Local energies for Rydberg atoms with blockade on a graph of seven sites and 14 bonds

The bonds ⟨ij⟩ are 1–2, 1–3, 2–3, 2–4, 2–5, 2–6, 3–4, 3–5, 3–6, 4–5, 4–6, 5–6, 5–7, 6–7. Each atom is 0 or 1 (excited, at energy δ), and bonded atoms are never both excited. Each allowed flip has amplitude −g. Enclose the lowest eigenvalue E₀ for
  (a) g = 3; δ = 2
  (b) g = 3; δ = −1
  (c) g = 2; δ = 1

Bounds are rounded outwards (lower ones down, upper ones up). Percentages come from the rounded numbers as printed.

(a) No off-diagonal element is positive, so by Perron–Frobenius some ground state is nonnegative and has every symmetry. Up to the site permutations (1 7)(2 5 3 6) and (2 3), the amplitudes (with their weights) are ψ₁ on 0000000 (1), ψ₂ on 1000000 (2), ψ₃ on 0100000 (4), ψ₄ on 0001000 (1), ψ₅ on 1001000 (2), ψ₆ on 1000100 (4), ψ₇ on 1000001 (1), ψ₈ on 1001001 (1). The weight w counts the configurations that share an amplitude. H is symmetric for the squared norm Σ wψ², and ⟨H⟩ = Σ wψ(Hψ)/Σ wψ². On the amplitudes, H acts as
  (Hψ)₁ = −6ψ₂ − 12ψ₃ − 3ψ₄
  (Hψ)₂ = −3ψ₁ + 2ψ₂ − 3ψ₅ − 6ψ₆ − 3ψ₇
  (Hψ)₃ = −3ψ₁ + 2ψ₃ − 3ψ₆
  (Hψ)₄ = −3ψ₁ + 2ψ₄ − 6ψ₅
  (Hψ)₅ = −3ψ₂ − 3ψ₄ + 4ψ₅ − 3ψ₈
  (Hψ)₆ = −3ψ₂ − 3ψ₃ + 4ψ₆
  (Hψ)₇ = −6ψ₂ + 4ψ₇ − 3ψ₈
  (Hψ)₈ = −6ψ₅ − 3ψ₇ + 6ψ₈
The row sums are −21, −13, −4, −7, −5, −2, −5, −3, so E₀ ≥ −21 (Gershgorin).

For any positive ψ, the lowest level is a weighted average of the entry-by-entry ratios Hψ/ψ, as the overlap of ψ with that nonnegative ground state shows. So the least ratio is a lower bound (Barta), while ⟨H⟩ is an upper bound. ψ = (6, 4, 2, 3, 2, 2, 3, 2) gives Hψ = (−57, −37, −20, −24, −19, −10, −18, −9), with ratios −9.5, −9.25, −10, −8, −9.5, −5, −6, −4.5. The least gives E₀ ≥ −10, and ⟨H⟩ = (−342 − 296 − 160 − 72 − 76 − 80 − 54 − 18)/(36 + 32 + 16 + 9 + 8 + 16 + 9 + 4) = −549/65 ≤ −8.4461.

ψ = (14, 8, 5, 6, 4, 3, 5, 3) gives Hψ = (−126, −71, −41, −54, −35, −27, −37, −21), with ratios −9, −8.875, −8.2, −9, −8.75, −9, −7.4, −7. The least gives E₀ ≥ −9, and ⟨H⟩ = (−1764 − 1136 − 820 − 324 − 280 − 324 − 185 − 63)/(196 + 128 + 100 + 36 + 32 + 36 + 25 + 9) = −2448/281 ≤ −8.7117.

Hence −9 ≤ E₀ ≤ −8.7117, a gap of 3.3% of the trial energy's depth below the best unsymmetrized configuration (at 0). Numerically (uncertified) E₀ ≈ −8.7297, so the lower bound has 94% of the slack.

(b) Now
  (Hψ)₁ = −6ψ₂ − 12ψ₃ − 3ψ₄
  (Hψ)₂ = −3ψ₁ − ψ₂ − 3ψ₅ − 6ψ₆ − 3ψ₇
  (Hψ)₃ = −3ψ₁ − ψ₃ − 3ψ₆
  (Hψ)₄ = −3ψ₁ − ψ₄ − 6ψ₅
  (Hψ)₅ = −3ψ₂ − 3ψ₄ − 2ψ₅ − 3ψ₈
  (Hψ)₆ = −3ψ₂ − 3ψ₃ − 2ψ₆
  (Hψ)₇ = −6ψ₂ − 2ψ₇ − 3ψ₈
  (Hψ)₈ = −6ψ₅ − 3ψ₇ − 3ψ₈
The row sums are −21, −16, −7, −10, −11, −8, −11, −12, so E₀ ≥ −21.

ψ = (5, 4, 2, 3, 3, 2, 3, 3) gives Hψ = (−57, −49, −23, −36, −36, −22, −39, −36), with ratios −11.4, −12.25, −11.5, −12, −12, −11, −13, −12. The least gives E₀ ≥ −13, and ⟨H⟩ = (−285 − 392 − 184 − 108 − 216 − 176 − 117 − 108)/(25 + 32 + 16 + 9 + 18 + 16 + 9 + 9) = −793/67 ≤ −11.8358.

ψ = (18, 16, 7, 12, 13, 7, 14, 14) gives Hψ = (−216, −193, −82, −144, −152, −83, −166, −162), with ratios of about −12, −12.06, −11.71, −12, −11.69, −11.86, −11.86, −11.57. The least gives E₀ ≥ −193/16 = −12.0625, and ⟨H⟩ = (−3888 − 6176 − 2296 − 1728 − 3952 − 2324 − 2324 − 2268)/(324 + 512 + 196 + 144 + 338 + 196 + 196 + 196) ≤ −11.8725.

Hence −12.0625 ≤ E₀ ≤ −11.8725, a gap of 2.1% of the trial energy's depth below the best unsymmetrized configuration (at −3). Numerically E₀ ≈ −11.8761, so the lower bound has 98% of the slack.

(c) Now
  (Hψ)₁ = −4ψ₂ − 8ψ₃ − 2ψ₄
  (Hψ)₂ = −2ψ₁ + ψ₂ − 2ψ₅ − 4ψ₆ − 2ψ₇
  (Hψ)₃ = −2ψ₁ + ψ₃ − 2ψ₆
  (Hψ)₄ = −2ψ₁ + ψ₄ − 4ψ₅
  (Hψ)₅ = −2ψ₂ − 2ψ₄ + 2ψ₅ − 2ψ₈
  (Hψ)₆ = −2ψ₂ − 2ψ₃ + 2ψ₆
  (Hψ)₇ = −4ψ₂ + 2ψ₇ − 2ψ₈
  (Hψ)₈ = −4ψ₅ − 2ψ₇ + 3ψ₈
The row sums are −14, −9, −3, −5, −4, −2, −4, −3, so E₀ ≥ −14.

ψ = (6, 4, 2, 3, 2, 2, 3, 2) gives Hψ = (−38, −26, −14, −17, −14, −8, −14, −8), with ratios of about −6.33, −6.5, −7, −5.67, −7, −4, −4.67, −4. The least gives E₀ ≥ −7, and ⟨H⟩ = (−228 − 208 − 112 − 51 − 56 − 64 − 42 − 16)/(36 + 32 + 16 + 9 + 8 + 16 + 9 + 4) = −777/130 ≤ −5.9769.

ψ = (20, 12, 7, 10, 7, 5, 7, 5) gives Hψ = (−124, −76, −43, −58, −40, −28, −44, −27), with ratios of about −6.2, −6.33, −6.14, −5.8, −5.71, −5.6, −6.29, −5.4. The least gives E₀ ≥ −19/3 ≥ −6.3334, and ⟨H⟩ = (−2480 − 1824 − 1204 − 580 − 560 − 560 − 308 − 135)/(400 + 288 + 196 + 100 + 98 + 100 + 49 + 25) = −7651/1256 ≤ −6.0915.

Hence −6.3334 ≤ E₀ ≤ −6.0915, a gap of 4.0% of the trial energy's depth below the best unsymmetrized configuration (at 0). Numerically E₀ ≈ −6.1011, so the lower bound has 96% of the slack.